Building the Kantorovich potential of three electrons on 9 sites of a diamond lattice

A finite lattice model has three electrons, at most one per site. With coordinates in units of 1/√3, the sites are A (1,3,0), B (0,0,1), C (2,2,1), D (1,1,2), E (2,0,3), F (0,2,3), G (4,2,3), H (3,1,4), J (2,2,5). The Coulomb pair energy 60/r is rounded to w = 60, 37, 31, 26, 24, 21, 20 at squared distances r² = 1, 8/3, 11/3, 16/3, 19/3, 8, 9. The mean occupations are ρ = A 0.2, B 0.3, C 0.3, D 0.7, E 0.3, F 0.6, G 0.2, H 0.2, J 0.2. A plan is a mixture of configurations (lists of occupied sites) with these means, and V is the least mean repulsion of any plan. No quantum state with these occupations has less.

The pair energies are
   B  C  D  E  F  G  H  J
A 31 60 37 24 31 24 21 20
B    37 60 37 37 21 24 21
C       60 37 37 37 31 26
D          60 60 31 37 31
E             37 37 60 37
F                26 31 37
G                   60 37
H                      60

Given any potential u on the sites, call a configuration's repulsion minus its sum of u its net energy. If c is the lowest of the 84 net energies, averaging gives V ≥ c + Σ u_i ρ_i. Start from the Fermi–Amaldi potential, 2/3 of Σ_{j≠i} w_ij ρ_j, rounded: u = A 61, B 71, C 78, D 78, E 79, F 67, G 60, H 71, J 62. The lowest is BCH, with c = 92 − 71 − 78 − 71 = −128, so V ≥ −128 + 214 = 86.

If every lowest configuration has at most k electrons in a set S, but ρ(S) > k, raising u on S by δ gains δ(ρ(S) − k), until a fuller configuration ties. Each step scans many sets for an S with a large gain. It lists the configurations that are lowest, then one that ties with them soonest and its present net energy. A site written twice counts double, and is raised by 2δ.
1. S = DF has ρ = 1.3 but gets none from BCH. BFH has 1 there, at 92 − 71 − 67 − 71 = −117, so δ = 11. Now u = (61, 71, 78, 89, 79, 78, 60, 71, 62), c = −128, V ≥ 100.3.
2. S = DF has ρ = 1.3 but gets at most 1 from BCH, BFH, CFH. DFG has 2 there, at 117 − 89 − 78 − 60 = −110, so δ = 18. Now u = (61, 71, 78, 107, 79, 96, 60, 71, 62), c = −146, V ≥ 105.7.
3. S = BCD has ρ = 1.3 but gets 1 from BFH, CFH, DFG, DFH. BCF has 2 there, at 111 − 71 − 78 − 96 = −134, so δ = 12. Now u = (61, 83, 90, 119, 79, 96, 60, 71, 62), c = −158, V ≥ 109.3.
4. S = EJ has ρ = 0.5 but gets none from BCF, BFH, CFH, DFG, DFH. ADJ has 1 there, at 88 − 61 − 119 − 62 = −154, so δ = 4. Now u = (61, 83, 90, 119, 83, 96, 60, 71, 66), c = −158, V ≥ 111.3.
5. S = ABDEF has ρ = 2.1 but gets at most 2 from ADJ, BCF, BFH, CDJ, CEF, CFH, DFG, DFH. BEF has 3 there, at 111 − 83 − 83 − 96 = −151, so δ = 7. Now u = (68, 90, 90, 126, 90, 103, 60, 71, 66), c = −172, V ≥ 112.
6. S = ABCDEGH has ρ = 2.2 but gets 2 from ADJ, BCF, BEF, BFH, CEF, DFG, DFH. ADH has 3 there, at 95 − 68 − 126 − 71 = −170, so δ = 2. Now u = (70, 92, 92, 128, 92, 103, 62, 73, 66), c = −176, V ≥ 112.4.
7. S = BCDEGHJ has ρ = 2.2 but gets 2 from ADH, ADJ, BCF, BEF, BFH, CEF, DFG, DFH. BDJ has 3 there, at 112 − 92 − 128 − 66 = −174, so δ = 2. Now u = (70, 94, 94, 130, 94, 103, 64, 75, 68), c = −180, V ≥ 112.8.
8. S = ABCDDEF has ρ = 3.1 but gets at most 3 from ADH, ADJ, BCF, BDJ, BEF, BFH, CEF, DFG, DFH. ADF has 4 there, at 128 − 70 − 130 − 103 = −175, so δ = 5. Now u = (75, 99, 99, 140, 99, 108, 64, 75, 68), c = −195, V ≥ 113.3.

No set is short now, yet the lowest configurations still can't be mixed into ρ. Maximizing over all potentials at once, a linear program, gives u = (75, 101, 104, 147, 101, 108, 64, 75, 66), c = −202 and V ≥ 113.5. Its lowest configurations do yield a plan, which attains that bound:
probability | configuration | repulsion | sum of u
0.3 | CEF | 37 + 37 + 37 = 111 | 313
0.2 | BDJ | 60 + 21 + 31 = 112 | 314
0.2 | DFG | 60 + 31 + 26 = 117 | 319
0.1 | ADF | 37 + 31 + 60 = 128 | 330
0.1 | ADH | 37 + 21 + 37 = 95 | 297
0.1 | BDH | 60 + 24 + 37 = 121 | 323
Hence V = 0.3·111 + 0.2·112 + 0.2·117 + 0.1·128 + 0.1·95 + 0.1·121 = 113.5, which is 46.93 below the mean field, Σ_{i<j} w_ij ρ_i ρ_j = 160.43. Relative to that 46.93, the gap was 59% initially, 17% after step 2, 4.7% after step 4, 2.3% after step 6 and 0.43% after step 8.

Other starting points would have given:
trial potential | u, rounded | lowest | V ≥ | gap
zero | 0, 0, 0, 0, 0, 0, 0, 0, 0 | ABJ | 72 | 88%
the Hartree potential Σ_{j≠i} w_ij ρ_j | 92, 106, 117, 117, 118, 100, 90, 107, 93 | BCH | 82.6 | 66%
the potential of ρ less the one unit of charge nearest the site (its own first) | 56, 64, 75, 99, 76, 76, 56, 62, 58 | ADJ | 100.8 | 27%